Temple's inequality by Wick ordering in two dimensions

(a) A particle in two dimensions has H = −∇² + V with V = x⁴/5 + x²y² + y⁴/2 + y² (ħ²/2m = 1). E₀ is its lowest energy. Enclose E₀ from the mean and variance of H in a Gaussian.
(b) As in (a), with V = x⁴/5 + x²y² + y⁴/2 + 4y².

Bounds are rounded outwards (lower ones down, upper ones up), and energy variances are rounded up. Gaps and percentages come from the rounded numbers as printed.

(a) The ground state is unchanged by every reversal of coordinates that keeps V; let E₁ be the next such level. With V₀ = x² + 9y²/4,
  V − V₀ = (1/5)(x² + 5y²/4 − 5/2)² + 3y⁴/16 + x²y²/2 − 5/4
V₀'s first such excited state is the one that grows as x² times its Gaussian, at 1 + 3/2 + 2 + 2 = 13/2, so E₁ ≥ 13/2 − 5/4 = 21/4 = ρ. If E₁ ≥ ρ, then (H − E₀)(H − ρ) ≥ 0, so a state of mean energy η < ρ and variance σ² gives Temple's bounds η − σ²/(ρ − η) ≤ E₀ ≤ η.

If a Gaussian φ² gives x the variance α, the Wick powers :x²: = x² − α, :x³: = x³ − 3αx and :x⁴: = x⁴ − 6αx² + 3α² are orthogonal, with ⟨(:xⁿ:)²⟩ = n!αⁿ. Mixed powers are their products. In them, the constant term of Hφ/φ is η and the rest gives σ².

Take φ = e^(−x²/2 − y²), with variances (1/2, 1/4). Then
  Hφ/φ = x⁴/5 + x²y² + y⁴/2 − x² − 3y² + 3
    = (1/5):x⁴: + :x²y²: + (1/2):y⁴: − (3/20):x²: − (7/4):y²: + 339/160
  σ² = (1/5)²(3/2) + (1/16) + (1/2)²(3/32) + (3/20)²(1/2) + (7/4)²(1/8) ≤ 0.54
with 71% of that from :y²:. So η = 339/160 and E₀ ≥ 339/160 − 0.54/(21/4 − 339/160) = 10401/5344 > 1.946.

Take φ = e^(−x²/2 − 3y²/4), with variances (1/2, 1/3). Then
  Hφ/φ = x⁴/5 + x²y² + y⁴/2 − x² − 5y²/4 + 5/2
    = (1/5):x⁴: + :x²y²: + (1/2):y⁴: − (1/15):x²: + (1/4):y²: + 31/15
  σ² = (1/5)²(3/2) + (1/9) + (1/2)²(8/27) + (1/15)²(1/2) + (1/4)²(2/9) ≤ 0.262
with 42% of that from :x²y²:. So η = 31/15 and E₀ ≥ 31/15 − 0.262/(21/4 − 31/15) = 28426/14325 > 1.984.

So 1.984 ≤ E₀ ≤ 2.067, a gap of 4.1% of the zero-point energy. Numerically (uncertified) E₀ ≈ 2.0458. On the same scale the lower bounds 1.946 and 1.984 miss it by 4.9% and 3.0%, and the upper bounds 2.119 and 2.067 by 3.6% and 1.0%.

(b) With V₀ = x² + 4y²,
  V − V₀ = (1/5)(x² − 5/2)² + y⁴/2 + x²y² − 5/4
V₀'s first such excited state is the one that grows as x² times its Gaussian, at 1 + 2 + 2 + 2 = 7, so E₁ ≥ 7 − 5/4 = 23/4 = ρ.

Take φ = e^(−x²/2 − y²), with variances (1/2, 1/4). Then
  Hφ/φ = x⁴/5 + x²y² + y⁴/2 − x² + 3
    = (1/5):x⁴: + :x²y²: + (1/2):y⁴: − (3/20):x²: + (5/4):y²: + 459/160
  σ² = (1/5)²(3/2) + (1/16) + (1/2)²(3/32) + (3/20)²(1/2) + (5/4)²(1/8) ≤ 0.353
with 55% of that from :y²:. So η = 459/160 and E₀ ≥ 459/160 − 0.353/(23/4 − 459/160) > 2.746.

Take φ = e^(−x²/2 − 9y²/8), with variances (1/2, 2/9). Then
  Hφ/φ = x⁴/5 + x²y² + y⁴/2 − x² − 17y²/16 + 13/4
    = (1/5):x⁴: + :x²y²: + (1/2):y⁴: − (8/45):x²: + (5/48):y²: + 3077/1080
  σ² = (1/5)²(3/2) + (4/81) + (1/2)²(128/2187) + (8/45)²(1/2) + (5/48)²(8/81) ≤ 0.141
with 43% of that from :x⁴:. So η = 3077/1080 and E₀ ≥ 3077/1080 − 0.141/(23/4 − 3077/1080) > 2.800.

So 2.800 ≤ E₀ ≤ 2.850, a gap of 1.8% of the zero-point energy. Numerically (uncertified) E₀ ≈ 2.8335. On the same scale the lower bounds 2.746 and 2.800 miss it by 3.1% and 1.2%, and the upper bounds 2.869 and 2.850 by 1.3% and 0.58%.